The spin of six strongly repelling electrons on a pentagonal bipyramid

The seven sites have one orbital each, and the 15 bonds are 1–2–3–4–5–6, 1–5, 1–6, 1–7, 2–6, 2–7, 3–6, 3–7, 4–6, 4–7 and 5–7. The Hamiltonian is H = −t Σ hᵢⱼ + U Σ nᵢ↑nᵢ↓, where hᵢⱼ = Σσ (c†ᵢσ cⱼσ + h.c.) hops along a bond. Here t = 1, so energies are in units of t.

This finite Hubbard model holds six electrons, and E(S) is its lowest energy with total spin S. Which spin does the ground state have at large U, and from which U on can that be proved?

Each U that suffices for the proof is rounded up, as are bounds marked ≤. Ratios come from the printed numbers.

The one-electron levels are −4.316625, −0.618034 (twice), 0, 1.618034 (twice) and 2.316625. The fully polarized state fills the lowest six, for an energy of −2.3166 at any U. There is one hole, and the product of the matrix elements −t is negative around the loop through sites 1, 2 and 6, so Nagaoka's sign condition fails. Let T be the hopping, P project on states with no doubly occupied site, and Q = 1 − P. At U = ∞ only PTP is left.

S | multiplets in P | in Q | lowest of T | lowest of PTP
0 | 35 | 455 | −11.1054 | −3.2094
1 | 63 | 525 | −10.4874 | −3.2288
2 | 35 | 105 | −8.2513 | −2.9779
3 | 7 | 0 | −2.3166 | −2.3166

The triplet wins at U = ∞, and since that state feels no repulsion, its energy E* ≈ −3.2288 is an upper bound at every U. For another spin, let γ be the height of PTP above E*, and κ the depth of T below E*, so that Q(H − E*)Q ≥ U − κ. With B = QTP, the Schur complement shows that this spin lies above E* once U > κ + ‖B(PTP − E*)⁻¹B†‖, and more crudely once U > κ + ‖B‖²/γ. For S = 0 the crude value is about 7.8766 + 29.36/0.0194. Keeping all of QHQ gives the exact U at which the spin passes E*. Each value is rounded up and verified (0.1 s in all), and covers every larger U. S = 3 has no states in Q, and stays above E*.

S | κ | γ | ‖B‖² | U that suffices: crude | with the resolvent | with all of QHQ
0 | 7.8766 | 0.0194 | 29.36 | 1522 | 1499 | 1490
2 | 5.0225 | 0.2509 | 18.00 | 76.8 | 70.8 | 64.9

So the ground state is a triplet for every U ≥ 1490. The crude test asks for 1.02 times that, and the resolvent for 1.01 times. The triplet's own energy is lower at finite U, and an upper bound found at one U holds for all smaller U. Using it in place of E* extends the proof a step at a time.

from U | E(1) ≤ | first other spin to reach it | proved down to U
1490 | −3.2454 | 0 | 803
803 | −3.2596 | 0 | 576
576 | −3.2718 | 0 | 463
463 | −3.2823 | 0 | 396
396 | −3.2913 | 0 | 353
353 | −3.2989 | 0 | 323
323 | −3.3054 | 0 | 301
301 | −3.3110 | 0 | 284

Together these prove S = 1 for all U ≥ 284, where we stop. Uncertified values of E(S) − E*, for the spins that depend on U, are:

U | S = 0 | S = 1 | S = 2
10 | −2.337 | −2.154 | −1.276
20 | −1.307 | −1.169 | −0.546
50 | −0.543 | −0.486 | −0.074
100 | −0.266 | −0.246 | 0.088
200 | −0.124 | −0.123 | 0.169
500 | −0.038 | −0.050 | 0.218
1000 | −0.009 | −0.025 | 0.235

Other electron numbers N < 7 go the same way.

N | E* | other S | κ | γ | ‖B‖² | U with the resolvent | with all of QHQ
2 | −7.2521 (S = 0) | 1 | −2.3174 | 2.3174 | 0.00 | 0 | 0
3 | −6.9470 (S = 1/2) | 3/2 | −1.3943 | 1.3943 | 0.00 | 0 | 0
4 | −6.4989 (S = 1) | 0 | 3.3704 | 0.4744 | 24.82 | 46.1 | 38.6
4 | the same | 2 | −0.9462 | 0.9462 | 0.00 | 0 | 0
5 | −5.1541 (S = 3/2) | 1/2 | 5.3333 | 0.0252 | 26.77 | 1037 | 1030
5 | the same | 5/2 | −1.2194 | 1.2194 | 0.00 | 0 | 0